Kambe's coupling scheme for a Heisenberg magnet on the complete graph of five sites

Site i has spin sᵢ and spin vector Sᵢ (ħ = 1). Find the lowest eigenvalue E₀, and the fields h at which the magnetization jumps when −hΣᵢ Sᵢᶻ is added, for
  (a) H = S₁·S₂ + S₁·S₃ + S₁·S₄ + S₁·S₅ + 2S₂·S₃ + S₂·S₄ + S₂·S₅ + S₃·S₄ + S₃·S₅ + 2S₄·S₅, with all spins 1/2
  (b) H = 4S₁·S₂ + 4S₁·S₃ + S₁·S₄ + S₁·S₅ + S₂·S₃ + S₂·S₄ + S₂·S₅ + S₃·S₄ + S₃·S₅ + 2S₄·S₅, with all spins 1/2
  (c) H = S₁·S₂ + S₁·S₃ + 3S₁·S₄ + 3S₁·S₅ + 2S₂·S₃ + 3S₂·S₄ + 3S₂·S₅ + 3S₃·S₄ + 3S₃·S₅ + 3S₄·S₅, with all spins 1/2
  (d) H = 4S₁·S₂ + 4S₁·S₃ + 2S₁·S₄ + 2S₁·S₅ + 4S₂·S₃ + 2S₂·S₄ + 2S₂·S₅ + 2S₃·S₄ + 2S₃·S₅ + 5S₄·S₅, with all spins 3/2

(a) Let A = S₂ + S₃, B = S₁ + A, C = S₄ + S₅, S = B + C. Then
  H = 2S₂·S₃ + S₁·A + 2S₄·S₅ + B·C = (1/2)A² + (1/2)C² + (1/2)S² − 27/8.
These squares commute, a group of spin p has the square p(p + 1), and only the triangle rule ties their spins. For each spin of each group, keep the least sum of the terms within it, with the spins of its two parts that reach it:
  For A, spin 0 gives 0; 1 gives 1
  For B, spin 1/2 from (1/2, 0) gives 0; 3/2 from (1/2, 1) gives 1
  For C, spin 0 gives 0; 1 gives 1
  For S, spin 1/2 from (1/2, 0) gives 3/8; 3/2 from (1/2, 1) gives 1 + 15/8 = 23/8; 5/2 from (3/2, 1) gives 1 + 1 + 35/8 = 51/8

So E₀ = 3/8 − 27/8 = −3, at total spin 1/2. Every square is at its own optimum. The slopes of the lower convex hull of the last line are the fields: the magnetization jumps to 3/2 at h = 5/2 and to 5/2 at h = 7/2.

(b) With the same groups,
  H = S₂·S₃ + 4S₁·A + 2S₄·S₅ + B·C = −(3/2)A² + (3/2)B² + (1/2)C² + (1/2)S² − 15/4.
The least partial sums are
  For A, spin 0 gives 0; 1 gives −3
  For B, spin 1/2 from (1/2, 1) gives −3 + 9/8 = −15/8; 3/2 from (1/2, 1) gives −3 + 45/8 = 21/8
  For C, spin 0 gives 0; 1 gives 1
  For S, spin 1/2 from (1/2, 0) gives −15/8 + 3/8 = −3/2; 3/2 from (1/2, 1) gives −15/8 + 1 + 15/8 = 1; 5/2 from (3/2, 1) gives 21/8 + 1 + 35/8 = 8

So E₀ = −3/2 − 15/4 = −21/4, at total spin 1/2. Every square is at its own optimum. The magnetization jumps to 3/2 at h = 5/2 and to 5/2 at h = 7.

(c) With the same groups,
  H = 2S₂·S₃ + S₁·A + 3S₄·S₅ + 3B·C = (1/2)A² − B² + (3/2)S² − 33/8.
The least partial sums are
  For A, spin 0 gives 0; 1 gives 1
  For B, spin 1/2 from (1/2, 0) gives −3/4; 3/2 from (1/2, 1) gives 1 − 15/4 = −11/4
  For C, spin 0 gives 0; 1 gives 0
  For S, spin 1/2 from (3/2, 1) gives −11/4 + 9/8 = −13/8; 3/2 from (3/2, 0) gives −11/4 + 45/8 = 23/8; 5/2 from (3/2, 1) gives −11/4 + 105/8 = 83/8

So E₀ = −13/8 − 33/8 = −23/4, at total spin 1/2. Minimizing each square separately would give −27/4, 17% too low. The magnetization jumps to 3/2 at h = 9/2 and to 5/2 at h = 15/2.

(d) With the same groups,
  H = 4S₂·S₃ + 4S₁·A + 5S₄·S₅ + 2B·C = B² + (3/2)C² + S² − 165/4.
The least partial sums are
  For A, spin 0 gives 0; 1 gives 0; 2 gives 0; 3 gives 0
  For B, spin 1/2 from (3/2, 1) gives 3/4; 3/2 from (3/2, 0) gives 15/4; 5/2 from (3/2, 1) gives 35/4; 7/2 from (3/2, 2) gives 63/4; 9/2 from (3/2, 3) gives 99/4
  For C, spin 0 gives 0; 1 gives 3; 2 gives 9; 3 gives 18
  For S, spin 1/2 from (1/2, 0) gives 3/4 + 3/4 = 3/2; 3/2 from (1/2, 1) gives 3/4 + 3 + 15/4 = 15/2; 5/2 from (3/2, 1) gives 15/4 + 3 + 35/4 = 31/2; 7/2 from (5/2, 1) gives 35/4 + 3 + 63/4 = 55/2; 9/2 from (5/2, 2) gives 35/4 + 9 + 99/4 = 85/2; 11/2 from (7/2, 2) gives 63/4 + 9 + 143/4 = 121/2; 13/2 from (7/2, 3) gives 63/4 + 18 + 195/4 = 165/2; 15/2 from (9/2, 3) gives 99/4 + 18 + 255/4 = 213/2

So E₀ = 3/2 − 165/4 = −159/4, at total spin 1/2. Every square is at its own optimum. The magnetization jumps to 3/2 at h = 6, to 5/2 at h = 8, to 7/2 at h = 12, to 9/2 at h = 15, to 11/2 at h = 18, to 13/2 at h = 22 and to 15/2 at h = 24.